Moments of a positive wave function for a sextic potential on the line

(a) A particle on the line has H = −d²/dx² + V with V = x⁶ + x⁴ − 4x² (ħ²/2m = 1). E₀ is its lowest energy. Enclose E₀ by the method of Handy and Bessis, with no trial state.
(b) As in (a), with V = 4x⁶ + 2x⁴ − 4x².

Bounds are rounded outwards (lower ones down, upper ones up). Gaps and percentages come from the rounded numbers as printed.

(a) The ground state has no node, so work among even states. By symmetry all formulas are written for x > 0.

The lowest eigenfunction ψ is positive, so μₙ = (x²ⁿ e^(−x⁴/4 − x²/4), ψ) are moments of a positive measure; set μ₀ = 1. Moving H onto the test function gives Eμₙ = (H(x²ⁿ e^(−x⁴/4 − x²/4)), ψ), which fixes each next moment.

Eμ₀ = μ₀/2 − 5μ₁/4 gives μ₁ = (2 − 4E)/5. Now μ₁ ≥ 0, that is E ≤ 0.5.

Eμ₁ = −2μ₀ + 5μ₁/2 + 11μ₂/4 gives μ₂ = (−16E² + 48E + 20)/55. By Cauchy–Schwarz, μ₀μ₂ − μ₁² ≥ 0, that is −32E² + 52E + 7 ≥ 0. Its real zeros are near −0.1250 and 1.75. It is negative for E ≤ −0.13, so E₀ > −0.13.

Eμ₂ = −12μ₁ + 9μ₂/2 + 27μ₃/4 gives μ₃ = (−64E³ + 480E² − 2896E + 696)/1485. By Cauchy–Schwarz, μ₁μ₃ − μ₂² ≥ 0, that is −128E⁴ + 592E³ + 2908E² − 4568E + 141 ≥ 0. Its real zeros are near −3.81, 0.03150, 1.29 and 7.12. It is negative on [0.032, 0.5], so E₀ < 0.032.

Eμ₃ = −30μ₂ + 13μ₃/2 + 43μ₄/4 gives μ₄ = (−256E⁴ + 3584E³ − 75904E² + 233600E + 46704)/63855. By Cauchy–Schwarz, μ₂μ₄ − μ₃² ≥ 0, that is −512E⁶ + 5952E⁵ + 89456E⁴ − 577920E³ − 1154552E² + 2812620E + 34299 ≥ 0. Its real zeros are near −11.1, −2.80, −0.01213, 1.56, 6.47 and 17.6. It is negative on [−0.13, −0.013], so E₀ > −0.013.

So −0.013 ≤ E₀ ≤ 0.032, a gap of 2.2% of the zero-point energy (2.07). Numerically (uncertified) E₀ ≈ 0.0011. On the same scale the lower bounds −0.130 and −0.013 miss it by 6.3% and 0.68%, and the upper bounds 0.500 and 0.032 by 24% and 1.5%.

(b) The lowest eigenfunction ψ is positive, so μₙ = (x²ⁿ e^(−x⁴/2 − x²/4), ψ) are moments of a positive measure; set μ₀ = 1. Moving H onto the test function gives Eμₙ = (H(x²ⁿ e^(−x⁴/2 − x²/4)), ψ), which fixes each next moment.

Eμ₀ = μ₀/2 + 7μ₁/4 gives μ₁ = (4E − 2)/7. Now μ₁ ≥ 0, that is E ≥ 0.5.

Eμ₁ = −2μ₀ + 5μ₁/2 + 39μ₂/4 gives μ₂ = (16E² − 48E + 76)/273. By Cauchy–Schwarz, μ₀μ₂ − μ₁² ≥ 0, that is −64E² + 36E + 47 ≥ 0. Its real zeros are near −0.621 and 1.1832. It is negative for E ≥ 1.19, so E₀ < 1.19.

Eμ₂ = −12μ₁ + 9μ₂/2 + 71μ₃/4 gives μ₃ = (64E³ − 480E² + 8656E − 5112)/19383. By Cauchy–Schwarz, μ₁μ₃ − μ₂² ≥ 0, that is −256E⁴ + 912E³ + 32860E² − 29832E − 355 ≥ 0. Its real zeros are near −10.2, −0.0117, 0.90292 and 12.8. It is negative on [0.5, 0.902], so E₀ > 0.902.

So 0.902 ≤ E₀ ≤ 1.190, a gap of 14% of the zero-point energy (1.99). Numerically (uncertified) E₀ ≈ 0.9597. On the same scale the lower bounds 0.500 and 0.902 miss it by 23% and 2.9%, and the upper by 12%.